Energy bounds for the spin-½ XXZ chain with bonds from the substitution A → AB, B → BBBA

An infinite chain has spins Sₙ of length ½ (ħ = 1). A bond of type A adds 0.5 (SˣₙSˣₙ₊₁ + SʸₙSʸₙ₊₁) + SᶻₙSᶻₙ₊₁ to H, and one of type B adds SˣₙSˣₙ₊₁ + SʸₙSʸₙ₊₁ + 2 SᶻₙSᶻₙ₊₁. The letters are those of the infinite word that A → AB, B → BBBA generates. Bound the ground-state energy per site, e.

Bounds are rounded outwards (lower ones down, upper ones up). Gaps come from the printed bounds.

The word begins ABBBBABBBABBBABBBAABBBBA. The letter counts transform by [[1, 1], [1, 3]], with leading eigenvalue 2 + √2, so A and B have frequencies (2 − √2)/2 and √2/2. Counting longer words in the substituted ones gives theirs likewise. Share each term equally among the windows of three spins that hold it. H is the sum of the windows' operators, so e is at least the mean of their lowest levels.

bonds | frequency | operator | lowest level
AA | (8 − 5√2)/14 | 0.25 (Sˣ₁Sˣ₂ + Sʸ₁Sʸ₂) + 0.5 Sᶻ₁Sᶻ₂ + 0.25 (Sˣ₂Sˣ₃ + Sʸ₂Sʸ₃) + 0.5 Sᶻ₂Sᶻ₃ | −(1 + √3)/8 ≈ −0.34151
AB | (3 − √2)/7 | 0.25 (Sˣ₁Sˣ₂ + Sʸ₁Sʸ₂) + 0.5 Sᶻ₁Sᶻ₂ + 0.5 (Sˣ₂Sˣ₃ + Sʸ₂Sʸ₃) + Sᶻ₂Sᶻ₃ | −(3 + √33)/16 ≈ −0.54654
BA | (3 − √2)/7 | 0.5 (Sˣ₁Sˣ₂ + Sʸ₁Sʸ₂) + Sᶻ₁Sᶻ₂ + 0.25 (Sˣ₂Sˣ₃ + Sʸ₂Sʸ₃) + 0.5 Sᶻ₂Sᶻ₃ | −(3 + √33)/16 ≈ −0.54654
BB | (−6 + 9√2)/14 | 0.5 (Sˣ₁Sˣ₂ + Sʸ₁Sʸ₂) + Sᶻ₁Sᶻ₂ + 0.5 (Sˣ₂Sˣ₃ + Sʸ₂Sʸ₃) + Sᶻ₂Sᶻ₃ | −(1 + √3)/4 ≈ −0.68301

So e ≥ −0.5986.

On four spins equal shares give −0.6280. Shares may depend on the word, if they still add up along the chain. These optimized and rounded ones do better:

bonds | frequency | operator | lowest level
AAB | (8 − 5√2)/14 | 0.25 Sᶻ₁Sᶻ₂ + 0.5 (Sˣ₂Sˣ₃ + Sʸ₂Sʸ₃) + 0.5 Sᶻ₂Sᶻ₃ + 0.25 (Sˣ₃Sˣ₄ + Sʸ₃Sʸ₄) + 0.75 Sᶻ₃Sᶻ₄ | −0.51319
ABA | (13 − 9√2)/14 | 0.25 Sᶻ₁Sᶻ₂ + 0.5 (Sˣ₂Sˣ₃ + Sʸ₂Sʸ₃) + 0.5 Sᶻ₂Sᶻ₃ + 0.25 Sᶻ₃Sᶻ₄ | −(1 + √5)/8 ≈ −0.40451
ABB | (−1 + √2)/2 | 0.25 Sᶻ₁Sᶻ₂ + 0.5 (Sˣ₂Sˣ₃ + Sʸ₂Sʸ₃) + 0.75 Sᶻ₂Sᶻ₃ + 0.25 (Sˣ₃Sˣ₄ + Sʸ₃Sʸ₄) + 0.5 Sᶻ₃Sᶻ₄ | −(3 + √29)/16 ≈ −0.52407
BAA | (8 − 5√2)/14 | 0.25 (Sˣ₁Sˣ₂ + Sʸ₁Sʸ₂) + 0.75 Sᶻ₁Sᶻ₂ + 0.5 (Sˣ₂Sˣ₃ + Sʸ₂Sʸ₃) + 0.5 Sᶻ₂Sᶻ₃ + 0.25 Sᶻ₃Sᶻ₄ | −0.51319
BAB | (−2 + 3√2)/14 | 0.25 (Sˣ₁Sˣ₂ + Sʸ₁Sʸ₂) + 0.75 Sᶻ₁Sᶻ₂ + 0.5 (Sˣ₂Sˣ₃ + Sʸ₂Sʸ₃) + 0.5 Sᶻ₂Sᶻ₃ + 0.25 (Sˣ₃Sˣ₄ + Sʸ₃Sʸ₄) + 0.75 Sᶻ₃Sᶻ₄ | −0.70340
BBA | (−1 + √2)/2 | 0.25 (Sˣ₁Sˣ₂ + Sʸ₁Sʸ₂) + 0.5 Sᶻ₁Sᶻ₂ + 0.5 (Sˣ₂Sˣ₃ + Sʸ₂Sʸ₃) + 0.75 Sᶻ₂Sᶻ₃ + 0.25 Sᶻ₃Sᶻ₄ | −(3 + √29)/16 ≈ −0.52407
BBB | (1 + 2√2)/14 | 0.25 (Sˣ₁Sˣ₂ + Sʸ₁Sʸ₂) + 0.5 Sᶻ₁Sᶻ₂ + 0.5 (Sˣ₂Sˣ₃ + Sʸ₂Sʸ₃) + Sᶻ₂Sᶻ₃ + 0.25 (Sˣ₃Sˣ₄ + Sʸ₃Sʸ₄) + 0.5 Sᶻ₃Sᶻ₄ | −(1 + √3)/4 ≈ −0.68301

So e ≥ −0.5925.

From above, cut the chain into blocks in symmetrized ground states, so that cut bonds average to zero. For example, open blocks have ground energies −0.500 for A, −1.000 for B, −1.561 for AAB, −1.366 for ABA, −1.750 for ABB, −2.045 for BAB and −2.186 for BBB. Optimized cuts give e ≤ −0.457 for blocks of up to 2 spins, −0.505 for 4, −0.520 for 6, −0.527 for 8, −0.529 for 10, −0.531 for 12 and −0.533 for 14. With up to six, the main blocks are BBB (48% of the spins), ABBBB (25%) and BBBB (10%). After 5 substitutions A and B become blocks of 232 and 560 spins that tile the chain with the frequencies of A and B. On them, matrix-product states of bond dimension 16 have energies of at most −124.74 and −302.15, so the mean energy over the mean length gives e ≤ −0.539.

In the optimized lower bounds below, each window may pass to the next any operator on their common spins, which can beat the shares printed above. A gap is the distance to −0.539, as a fraction of |e| ≈ 0.539.

spins | words | equal shares | gap | optimized | gap | time
3 | 4 | −0.5986 | 11% | −0.5986 | 11% | 0.1 s
4 | 7 | −0.6280 | 17% | −0.591 | 9.6% | 0.5 s
5 | 10 | −0.578 | 7.2% | −0.559 | 3.7% | 1 s
6 | 13 | −0.589 | 9.3% | −0.557 | 3.3% | 4 s

Hence −0.557 ≤ e ≤ −0.539. The lower bound comes from the optimized windows of six spins in this table, by a separate certificate that is not printed.